Mean-field theory and entanglement in the XYZ model on an open chain of three sites

Each site has a spin ½ with Pauli matrices X, Y, Z, and a string is a product of these. Is the lowest energy of a product of single-site states also a lower bound on the lowest eigenvalue E₀?
  (a) H = 4X₁X₂ + 4X₂X₃ + Y₁Y₂ + Y₂Y₃ + 3Z₁Z₂ + 3Z₂Z₃
  (b) H = 3X₁X₂ + 3X₂X₃ − Y₁Y₂ + 2Y₂Y₃ + Z₁Z₂ + 2Z₂Z₃
  (c) H = −X₁X₂ − 3X₂X₃ − 3Y₁Y₂ − Y₂Y₃ + 3Z₁Z₂ + 4Z₂Z₃

Bounds are rounded outwards (lower ones down, upper ones up). Percentages come from the rounded numbers as printed.

(a) Such a product, with Bloch vectors (xᵢ, yᵢ, zᵢ), has the energy E = 4x₁x₂ + 4x₂x₃ + y₁y₂ + y₂y₃ + 3z₁z₂ + 3z₂z₃. Each vector has length at most 1, so with one Lagrange multiplier for each site,
  L = 4(x₁² + y₁² + z₁²) + 8(x₂² + y₂² + z₂²) + 4(x₃² + y₃² + z₃²) ≤ 16,
and completing the squares gives
  2E + L = 4(x₁ + x₂)² + 4(x₂ + x₃)² + (1/4)(4y₁ + y₂)² + (1/4)(y₂ + 4y₃)² + (15/2)y₂² + (1/4)(4z₁ + 3z₂)² + (1/4)(3z₂ + 4z₃)² + (7/2)z₂².
So every product of single-site states, and every mixture of them, has E ≥ −8.

Now allow entanglement, and take the state (unnormalized, with Z = 1 on ↑):
  |↑↑↑⟩ − 2|↑↓↓⟩ + 4|↓↑↓⟩ − 2|↓↓↑⟩ on sites 1, 2 and 3, with ⟨X₁X₂⟩ = ⟨X₂X₃⟩ = −4/5, ⟨Y₁Y₂⟩ = ⟨Y₂Y₃⟩ = −12/25, ⟨Z₁Z₂⟩ = ⟨Z₂Z₃⟩ = −3/5
This gives ⟨H⟩ = 4·(−4/5) + 4·(−4/5) − 12/25 − 12/25 + 3·(−3/5) + 3·(−3/5) = −10.96. That is 37% deeper than the bound on products. So mean-field theory gives no lower bound, and every ground state is entangled.

On any set of mutually anticommuting strings P, Σ⟨P⟩² ≤ 1, because the operator Σ⟨P⟩P has the mean Σ⟨P⟩² and squares to that same number. These inequalities can be added with weights. The weighted sets
  3 × {X₂X₃, Z₁Z₂}
  1 × {X₂X₃, Y₁Y₂}
  3 × {X₁X₂, Z₂Z₃}
  1 × {X₁X₂, Y₂Y₃}
add up to 4⟨X₁X₂⟩² + 4⟨X₂X₃⟩² + ⟨Y₁Y₂⟩² + ⟨Y₂Y₃⟩² + 3⟨Z₁Z₂⟩² + 3⟨Z₂Z₃⟩² ≤ 8. By Cauchy–Schwarz, with each squared coupling divided by its coefficient in that sum,
  ⟨H⟩² ≤ 8·(16/4 + 16/4 + 1 + 1 + 9/3 + 9/3) = 128,
so all states have ⟨H⟩ ≥ −8√2 ≥ −11.3138.

Hence −11.3138 ≤ E₀ ≤ −10.96, a gap of 3.2% of the trial energy's depth below the spectrum's mean (at 0). Numerically (uncertified) E₀ ≈ −11.0193, so the lower bound has 83% of the slack.

(b) Here E = 3x₁x₂ + 3x₂x₃ − y₁y₂ + 2y₂y₃ + z₁z₂ + 2z₂z₃. With
  L = 3(x₁² + y₁² + z₁²) + 6(x₂² + y₂² + z₂²) + 3(x₃² + y₃² + z₃²) ≤ 12,
we have
  2E + L = 3(x₁ + x₂)² + 3(x₂ + x₃)² + (1/3)(3y₁ − y₂)² + (1/3)(2y₂ + 3y₃)² + (13/3)y₂² + (1/3)(3z₁ + z₂)² + (1/3)(2z₂ + 3z₃)² + (13/3)z₂².
So every product of single-site states has E ≥ −6.

Now allow entanglement, and take these blocks side by side:
  |↑⟩ + |↓⟩ on site 1, with ⟨X₁⟩ = 1, ⟨Y₁⟩ = ⟨Z₁⟩ = 0
  |↑↑⟩ + 3|↑↓⟩ − 3|↓↑⟩ − |↓↓⟩ on sites 2 and 3, with ⟨X₂⟩ = −3/5, ⟨Y₂⟩ = ⟨Z₂⟩ = 0, ⟨X₂X₃⟩ = −1, ⟨Y₂Y₃⟩ = ⟨Z₂Z₃⟩ = −4/5
A term's mean is the product of its parts' means in the blocks. This gives ⟨H⟩ = 3·(−3/5) + 3·(−1) + 2·(−4/5) + 2·(−4/5) = −8. That is 33% deeper than the bound on products, so the ground state is entangled.

The weighted sets
  3 × {X₂X₃, Z₁Z₂}
  3 × {X₂X₃, Y₁Y₂}
  4 × {X₁X₂, Z₂Z₃}
  4 × {X₁X₂, Y₂Y₃}
add up to 8⟨X₁X₂⟩² + 6⟨X₂X₃⟩² + 3⟨Y₁Y₂⟩² + 4⟨Y₂Y₃⟩² + 3⟨Z₁Z₂⟩² + 4⟨Z₂Z₃⟩² ≤ 14. By Cauchy–Schwarz,
  ⟨H⟩² ≤ 14·(9/8 + 9/6 + 1/3 + 4/4 + 1/3 + 4/4) = 889/12,
so all states have ⟨H⟩ ≥ −8.6072.

Hence −8.6072 ≤ E₀ ≤ −8, a gap of 7.6% of the trial energy's depth below the spectrum's mean (at 0). Numerically E₀ ≈ −8.0582, so the lower bound has 90% of the slack.

(c) Here E = −x₁x₂ − 3x₂x₃ − 3y₁y₂ − y₂y₃ + 3z₁z₂ + 4z₂z₃. With
  L = 3(x₁² + y₁² + z₁²) + 7(x₂² + y₂² + z₂²) + 4(x₃² + y₃² + z₃²) ≤ 14,
we have
  2E + L = 3(y₁ − y₂)² + 3(z₁ + z₂)² + 4(z₂ + z₃)² + (1/3)(3x₁ − x₂)² + (1/4)(−3x₂ + 4x₃)² + (53/12)x₂² + (1/4)(4y₂ − y₃)² + (15/4)y₃².
So every product of single-site states has E ≥ −7.

Now allow entanglement, and take the state:
  2|↑↑↓⟩ + 5|↑↓↑⟩ − |↑↓↓⟩ + 2|↓↑↑⟩ − 3|↓↑↓⟩ − |↓↓↑⟩ on sites 1, 2 and 3, with ⟨X₁X₂⟩ = ⟨Y₁Y₂⟩ = ⟨X₂X₃⟩ = ⟨Y₂Y₃⟩ = 13/22, ⟨Z₁Z₂⟩ = ⟨Z₂Z₃⟩ = −17/22
This gives ⟨H⟩ = −13/22 − 3·(13/22) − 3·(13/22) − 13/22 + 3·(−17/22) + 4·(−17/22) = −223/22 ≤ −10.1363. That is 45% deeper than the bound on products, so the ground state is entangled.

The weighted sets
  6 × {X₂X₃, Z₁Z₂}
  1 × {X₁X₂, Z₂Z₃}
  7 × {Y₁Y₂, Z₂Z₃}
  1 × {X₁X₂, Y₂Y₃}
  1 × {Y₂Y₃, Z₁Z₂}
add up to 2⟨X₁X₂⟩² + 6⟨X₂X₃⟩² + 7⟨Y₁Y₂⟩² + 2⟨Y₂Y₃⟩² + 7⟨Z₁Z₂⟩² + 8⟨Z₂Z₃⟩² ≤ 16. By Cauchy–Schwarz,
  ⟨H⟩² ≤ 16·(1/2 + 9/6 + 9/7 + 1/2 + 9/7 + 16/8) = 792/7,
so all states have ⟨H⟩ ≥ −10.6369.

Hence −10.6369 ≤ E₀ ≤ −10.1363, a gap of 4.9% of the trial energy's depth below the spectrum's mean (at 0). Numerically E₀ ≈ −10.1766, so the lower bound has 92% of the slack.